Young-diagram inequalities for the SU(3) ladder with alternating rungs

For each n ∈ ℤ, the sites aₙ, bₙ, cₙ and dₙ have three states (colours), P swaps two sites, and

H = Σₙ [4 [P(aₙ, cₙ) + P(bₙ, dₙ) + P(cₙ, aₙ₊₁) + P(dₙ, bₙ₊₁)] + 3 P(aₙ, bₙ) + 8 P(cₙ, dₙ)].

Bound the ground-state energy per cell, e, in exact rationals.

Bounds and percentage ranges are rounded outwards (lower ends down, upper ends up), but values after ≈ are rounded to the nearest. The gap and percentages come from the printed bounds.

Averaged over n, let x = ⟨P(aₙ, cₙ) + P(bₙ, dₙ) + P(cₙ, aₙ₊₁) + P(dₙ, bₙ₊₁)⟩/4, y = ⟨P(aₙ, bₙ)⟩ and z = ⟨P(cₙ, dₙ)⟩, so that e = 16x + 3y + 8z. A block here is two groups of sites, with one coupling inside each and one between them. The sum P(A) of all swaps in a group equals Σ(column − row) over the boxes of its Young diagram, which has at most three rows and is written by row lengths. The swaps across are P(A; B) = P(A ∪ B) − P(A) − P(B), and α⊗β → γ gives the diagrams of A, B and A ∪ B. A block's lowest level, averaged over its images under the lattice's symmetries, is a linear inequality on the means, and a linear program combines these.

Single bonds give x ≥ −1, y ≥ −1 and z ≥ −1, so e ≥ −16 − 3 − 8 = −27. Such blocks of three gain nothing in x, y and z alone.

Blocks of four sites:
- P(a₁, d₁; b₁, c₁) is least for [11]⊗[2] → [211], at −2 + 1 − 1 = −2, tied with [2]⊗[11] → [211] and [2]⊗[2] → [22], so 2x + y + z ≥ −2 (the last optimum had −4).
- P(a₁, d₁, a₂; c₁) is least for [21]⊗[1] → [211], at −2 − 0 = −2, so 2x + z ≥ −2 (was −3).
Then e = 3(2x + y + z) + 5(2x + z) ≥ −6 − 10 = −16. An optimal point is x = −1/2, y = 0, z = −1. Such blocks of five or six gain nothing in x, y and z alone.

Bring in the uncoupled p = ⟨P(aₙ, dₙ) + P(bₙ, cₙ) + P(cₙ, bₙ₊₁) + P(dₙ, aₙ₊₁)⟩/4, q = ⟨P(aₙ, bₙ₊₁) + P(bₙ, aₙ₊₁)⟩/2 and r = ⟨P(aₙ, aₙ₊₁) + P(bₙ, bₙ₊₁)⟩/2, which must cancel in the end:
- 4P(a₁, b₁, a₂, b₂; c₁, d₁) + P(a₁, b₁, a₂, b₂) + 7P(c₁, d₁) is least for [211]⊗[11] → [222], at 4(−3 + 2 + 1) + (−2) + 7×(−1) = −9, tied with [22]⊗[2] → [222], [31]⊗[11] → [321] and [4]⊗[11] → [411], so 16x + 2y + 7z + 16p + 2q + 2r ≥ −9.
- P(a₁, c₁, b₂, c₂; a₂) is least for [22]⊗[1] → [221], at −2 − 0 = −2, tied with [31]⊗[1] → [311], so 2x + y + r ≥ −2.
- 2P(b₁, c₁; d₁) − P(b₁, c₁) is least for [11]⊗[1] → [111], at 2(−3 + 1) − (−1) = −3, tied with [2]⊗[1] → [21], so 2x + 2z − p ≥ −3.
- 3P(a₁, d₁, a₂; c₁) − P(a₁, d₁, a₂) is least for [21]⊗[1] → [211], at 3(−2 − 0) − 0 = −6, tied with [3]⊗[1] → [31], so 6x + 3z − 2p − r ≥ −6.
- −2P(c₁, a₂; b₁) + P(c₁, a₂) is least for [11]⊗[1] → [21], at −2(0 + 1) + (−1) = −3, tied with [2]⊗[1] → [3], so x − 2p − 2q ≥ −3.
Then e = (311/152)(2x + y + z) + (15/76)(16x + 2y + 7z + 16p + 2q + 2r) + (85/152)(2x + y + r) + (65/76)(2x + 2z − p) + (145/152)(6x + 3z − 2p − r) + (15/76)(x − 2p − 2q) ≥ −311/76 − 135/76 − 85/76 − 195/76 − 435/76 − 45/76 = −603/38 ≈ −15.8684. An optimal point is x = −25/38, y = −1/38, z = −25/38, p = 7/19, q = 61/76, r = −25/38.

All two-group blocks of up to six among seven consecutive sites (ordered a₁, b₁, c₁, d₁, a₂, …), with 10 unknowns, give e ≥ −15.8502 from 8 inequalities, a separate certificate that is not printed. The uncoupled p, q and r were picked with hindsight, by trying subsets of the means in this program's certificate.

From above, take products of antisymmetrized blocks. A swap is −1 inside one, and between blocks its mean is the chance of equal colours. Periods of 1, 2 and 3 cells were searched.
- Single sites, repeated every cell: give colour 1 to a₁, d₁ and colour 2 to b₁, c₁. Then x = 0, y = 0 and z = 0, so e ≤ 0.
- Pairs, repeated every cell: antisymmetrize a₁b₁ in colours {1, 2} and c₁d₁ in colours {1, 3}. Then x = 1/4, y = −1 and z = −1, so e ≤ −7.
- Up to three sites, repeated every two cells: antisymmetrize a₁b₁ in colours {1, 2}, c₁d₁a₂ in a singlet and b₂c₂d₂ in a singlet. Then x = (6×1/3 − 2×1)/8 = 0, y = (−1 + 1/3)/2 = −1/3 and z = −1, so e ≤ −9.

Numerically, weighted clusters of 9 sites certify e ≥ −13.696 (0.5 s for the best cluster tried), and a matrix-product state of bond dimension 32 certifies e ≤ −12.160 (3 s). The gap between the rational bounds −15.8502 (from all two-group blocks) and −9 is 6.85, about 32% of the best upper bound's depth below the infinite-temperature energy of 9. By the numerical bounds, the rational lower bound's own error is 31 to 54% of that gap.

The matrix-product state has x = −0.41116, y = 0.04409, z = −0.71429, p = 0.25374, q = 0.36079 and r = 0.23764 (uncertified). Its excess over −603/38, which includes its own error, is the sum of each inequality's slack times its multiplier:

inequality | slack | multiplier | product
2x + y + z ≥ −2 | 0.50748 | 311/152 | 1.0383
16x + 2y + 7z + 16p + 2q + 2r ≥ −9 | 2.76629 | 15/76 | 0.5460
2x + y + r ≥ −2 | 1.45941 | 85/152 | 0.8161
2x + 2z − p ≥ −3 | 0.49536 | 65/76 | 0.4237
6x + 3z − 2p − r ≥ −6 | 0.64505 | 145/152 | 0.6153
x − 2p − 2q ≥ −3 | 1.35978 | 15/76 | 0.2684

These products, from the rounded means, add up to 3.7078.

With coupling J on the z bonds, e = 16x + 3y + Jz. Keep to coupled pairs. Other blocks then matter too:
- P(c₁, b₂, c₂; a₂) is least for [21]⊗[1] → [211], at −2 − 0 = −2, so 2x + y ≥ −2.

J | optimal x, y, z | e ≥
0 to 8 | −1, 0, 0 | −16
8 to 16 | −1/2, 0, −1 | −8 − J